Delsarte–Yudin and Cohn–Woo three-point bounds for 22 axes on ℝP⁶ with the Yukawa repulsion exp(−4r)/r

N = 22 undirected axes in ℝ⁷ act as classical particles. Two at an angle θ have the distance r = sin θ. The energy E sums exp(−4r)/r over all 231 pairs, and E₀ is its minimum.

Bounds are rounded outwards (lower ones down, upper ones up). The percentages that pairs and triples leave or close come from the printed bounds.

Write exp(−4r)/r as f(t), with t = cos²θ. The zonal polynomials of ℝP⁶ are P₁ = (7t − 1)/6, P₂ = (33t² − 18t + 1)/16, P₃ = (143t³ − 143t² + 33t − 1)/32, P₄ = (4199t⁴ − 6188t³ + 2730t² − 364t + 7)/384, … By the addition theorem, each structure factor S_k = 1 + (1/11) Σ_pairs P_k(t) is a sum of squares. For h = Σ c_k P_k,
E = 242 c₀ − 11 h(1) + Σ_pairs (f − h) + 11 Σ_(k≥1) c_k S_k,
so E₀ ≥ 242 c₀ − 11 h(1) if h ≤ f and c₁, c₂, … ≥ 0.

Where should h touch f? The uniform moments are ⟨t^j⟩ = 1/7, 1/21, … If S₁ to S_m vanished, a particle's 21 partners would have Σ t^j = 22⟨t^j⟩ − 1 = 15/7, 1/21, … up to j = m. Rule m, the Gauss or Radau quadrature for these sums, puts w partners at each root t of a polynomial. As f's derivatives are nonnegative, its Hermite interpolant there is an h ≤ f. Each has c_k ≥ 0, and proves E₀ ≥ 11 Σ w f. The last column is the rule's own 1 + Σ w P_(m+1)(t), which no real configuration can make negative. All entries are calculated from the unrounded t and w.
m | polynomial | t (w) | f(t) | lower bound | S_(m+1)
1 | 49t − 5 | 0.102 (21) | 0.02383 | 5.5058 | 0.35
At m = 2 the rule needs w = −75 at t = 0. Rule 1 has S₃ = 1.7, S₄ = 0.57, S₅ = 1.2, S₆ = 0.99, S₇ = 0.92, and nothing negative up to k = 12, so by duality those degrees add nothing.

The tangent at t = 0.1 is, to 6 decimals,
h = 0.023705 + 0.063145(t − 0.1)
= 0.017391 + 0.063145t
= 0.026412 + 0.054124 P₁.
Here f − h = (t − 0.1)² f⁽²⁾(ξ)/2 ≥ 0, h(1) = 0.080536 and E₀ ≥ 5.505.

Rule 1 needs equiangular axes with Σ_z (x·z)(z·y) = (22/7) x·y. Among the 20 triangles on a pair, positive minus negative products of cosines would number (8/7)/√t = 3.5777, so 11.7889 would be positive, which isn't an integer. About one particle, each of its partners would see others at azimuthal cosines 0.242 (×11.789), −0.469 (×8.211), so (from the unrounded values) their structure factors on S⁵ would start 0, 0, 0.51, 0.29, 1.91, 1.59.

For three distinct particles x, y, z let u = x·y, v = x·z, p = y·z − uv and q = (1 − u²)(1 − v²). The zonal polynomials of the azimuths about x become Q₀ = 1, Q₁ = p, Q₂ = (6p² − q)/5, Q₃ = (8p³ − 3pq)/5, Q₄ = (80p⁴ − 48p²q + 3q²)/35, Q₅ = (24p⁵ − 20p³q + 3pq²)/7, … Averaged over triples, for i, j of the parity of k, M_k[i, j] = 20⟨u^i v^j Q_k⟩ + ⟨u^(i+j) (1 − u²)^k⟩ is positive semidefinite, by the same addition theorem, and the Gram determinant requires q ≥ p². A semidefinite program adds this up to total degree D, and interval arithmetic verifies its bound (D = 20 lost precision and is left out).
D | moments | nearest shells t (w) with w > 0.06, uncertified | lower bound | seconds
8 | 14 | 0.1 (21) | no gain | 0.3
12 | 33 | 0.1 (21) | no gain | 0.7
16 | 63 | 0.1 (21) | no gain | 2.0

The best of 1000 numerical descents has, numerically, 2 kinds of site (21 + 1). Its pairs lie at t = 0.080 (×105), 0.084 (×21), 0.129 (×105), where f = 0.02249, 0.02269, 0.02560 (at the unrounded t). Its verified energy gives 5.5058 ≤ E₀ ≤ 5.5255. Random positions average 7.920, so the correlation energy (the amount that the upper bound saves) is 2.395. Pairs alone leave 0.82% of the correlation energy. Triples close 0% of that at D = 8, 0% at D = 12 and 0% at D = 16, leaving 0.82%.